Three lower bounds compared for a linear-plus-quadratic potential on the line

(a) A particle on the line has H = −d²/dx² + V with V = x²/2 + |x| (ħ²/2m = 1). E₀ is its lowest energy among odd states. Bound E₀ by a solvable potential, by a factorization and by Temple's inequality.
(b) As in (a), with V = 9x² + |x|.

Bounds are rounded outwards (lower ones down, upper ones up), and energy variances are rounded up. Gaps, percentages and ratios of misses come from the rounded numbers as printed.

(a) Writing ψ = xf(|x|) makes f a radial function in 3 dimensions, with ∇²f = f″ + 2f′/x and weight x². Below, x stands for |x|.

The isotonic potential V₀ = 49x²/100 − 4/(25x²) has levels eₙ = (7/10)(4n + 13/5). Since
  x²(V − V₀ − 1) = x⁴/100 + x³ − x² + 4/25 = (x − 2/3)²(x²/100 + 76x/75 + 26/75) + 8x/675 + 4/675 ≥ 0
min–max gives E₀ ≥ 91/50 + 1 = 141/50.

For real W(x), integrating ‖f′ + Wf‖² by parts gives H = A†A + U, with A = d/dx + W and U = V + div W − W², where div W = W′ + 2W/x (it is enough to treat f that vanish near x = 0). As A†A ≥ 0, E₀ ≥ inf U, and a number lies under U if the difference can be written with no negative term. With W = bx + a, U = (1/2 − b²)x² + (1 − 2ab)x + 3b − a² + 2a/x, and inf U is largest near a = 0.293 and b = 0.707. For W = 7x/10 + 3/10,
  div W = 21/10 + 3/(5x) and W² = 49x²/100 + 21x/50 + 9/100
  U = x²/100 + 29x/50 + 201/100 + 3/(5x)
  x(U − 16/5) = x³/100 + 29x²/50 − 119x/100 + 3/5 = (x − 1)²(x/100 + 3/5) ≥ 0
so E₀ ≥ 16/5 = 3.2.

Let E₁ be the next level in this sector. With the same comparison to V₀ = 49x²/100 − 4/(25x²), min–max gives E₁ ≥ 231/50 + 1 = 281/50 > 11/2. If E₁ ≥ ρ, then (H − E₀)(H − ρ) ≥ 0, so a state of mean energy η < ρ and variance σ² gives Temple's bounds η − σ²/(ρ − η) ≤ E₀ ≤ η.

For f = (1 + 3x)φ with φ = e^(−2x), (H − 3)f = (3x³/2 + 7x²/2 − 20x + 17 − 2/x)φ. Averaging over the normalized φ², ⟨xⁿ⁺¹⟩/⟨xⁿ⟩ = (n + 3)/4, so ⟨1/x²⟩ = 8, ⟨1/x⟩ = 2, ⟨x⟩ = 3/4, ⟨x²⟩ = 3/4, ⟨x³⟩ = 15/16, ⟨x⁴⟩ = 45/32, ⟨x⁵⟩ = 315/128 and ⟨x⁶⟩ = 315/64. Then
  ‖f‖² = ⟨9x² + 6x + 1⟩ = 27/4 + 9/2 + 1 = 49/4
  (f, (H − 3)f) = ⟨9x⁴/2 + 12x³ − 113x²/2 + 31x + 11 − 2/x⟩ = 405/64 + 45/4 − 339/8 + 93/4 + 11 − 4 = 349/64
  ‖(H − 3)f‖² = ⟨9x⁶/4 + 21x⁵/2 − 191x⁴/4 − 89x³ + 513x² − 694x + 369 − 68/x + 4/x²⟩ = 2835/256 + 6615/256 − 8595/128 − 1335/16 + 1539/4 − 1041/2 + 369 − 136 + 32 = 997/64
so η = 3 + (349/64)/(49/4) = 2701/784 and σ² = (997/64)/(49/4) − (349/784)² < 1.08. Thus E₀ ≥ 2701/784 − 1.08/(11/2 − 2701/784) > 2.919.

So 3.200 ≤ E₀ ≤ 3.446, a gap of 7.3% of the height above the bottom of the well. Numerically (uncertified) E₀ ≈ 3.3696. On the same scale the lower bounds 2.820, 3.200 and 2.919 miss it by 16%, 5.0% and 13%, and the upper by 2.3%. Here the factorization comes 0.4506/0.1696 ≈ 2.7 times closer than Temple's inequality.

(b) The isotonic potential V₀ = 9x² − 19/(400x²) has levels eₙ = 3(4n + 29/10). Since
  x²(V − V₀ − 2/3) = x³ − 2x²/3 + 19/400 = x(x − 1/2)² + (1/3)(x − 3/8)² + 1/1600 ≥ 0
min–max gives E₀ ≥ 87/10 + 2/3 = 281/30.

With W = bx + a, U = (9 − b²)x² + (1 − 2ab)x + 3b − a² + 2a/x, and inf U is largest near a = 0.0813 and b = 3.00. For W = 3x + 1/10,
  div W = 9 + 1/(5x) and W² = 9x² + 3x/5 + 1/100
  U = 2x/5 + 899/100 + 1/(5x)
  x(U − 191/20) = 2x²/5 − 14x/25 + 1/5 = (2/5)(x − 7/10)² + 1/250 ≥ 0
so E₀ ≥ 191/20 = 9.55.

The harmonic potential V₀ = 9x² has levels eₙ = 3(4n + 3). Since
  V − V₀ = x ≥ 0
min–max gives E₁ ≥ 21.

For f = (1 + 3x)φ with φ = e^(−3x), (H − 10)f = (27x³ + 12x² − 56x + 17)φ. Averaging over the normalized φ², ⟨xⁿ⁺¹⟩/⟨xⁿ⟩ = (n + 3)/6, so ⟨x⟩ = 1/2, ⟨x²⟩ = 1/3, ⟨x³⟩ = 5/18, ⟨x⁴⟩ = 5/18, ⟨x⁵⟩ = 35/108 and ⟨x⁶⟩ = 35/81. Then
  ‖f‖² = ⟨9x² + 6x + 1⟩ = 3 + 3 + 1 = 7
  (f, (H − 10)f) = ⟨81x⁴ + 63x³ − 156x² − 5x + 17⟩ = 45/2 + 35/2 − 52 − 5/2 + 17 = 5/2
  ‖(H − 10)f‖² = ⟨729x⁶ + 648x⁵ − 2880x⁴ − 426x³ + 3544x² − 1904x + 289⟩ = 315 + 210 − 800 − 355/3 + 3544/3 − 952 + 289 = 125
so η = 10 + (5/2)/7 = 145/14 and σ² = 125/7 − (5/14)² = 3475/196. Thus E₀ ≥ 145/14 − (3475/196)/(21 − 145/14) = 1295/149 > 8.69.

So 9.55 ≤ E₀ ≤ 10.36, a gap of 8.4% of the height above the bottom of the well. Numerically (uncertified) E₀ ≈ 9.646. On the same scale the lower bounds 9.36, 9.55 and 8.69 miss it by 3.0%, 1.0% and 9.9%, and the upper by 7.4%. Here the factorization comes 0.286/0.096 ≈ 3.0 times closer than the solvable potential.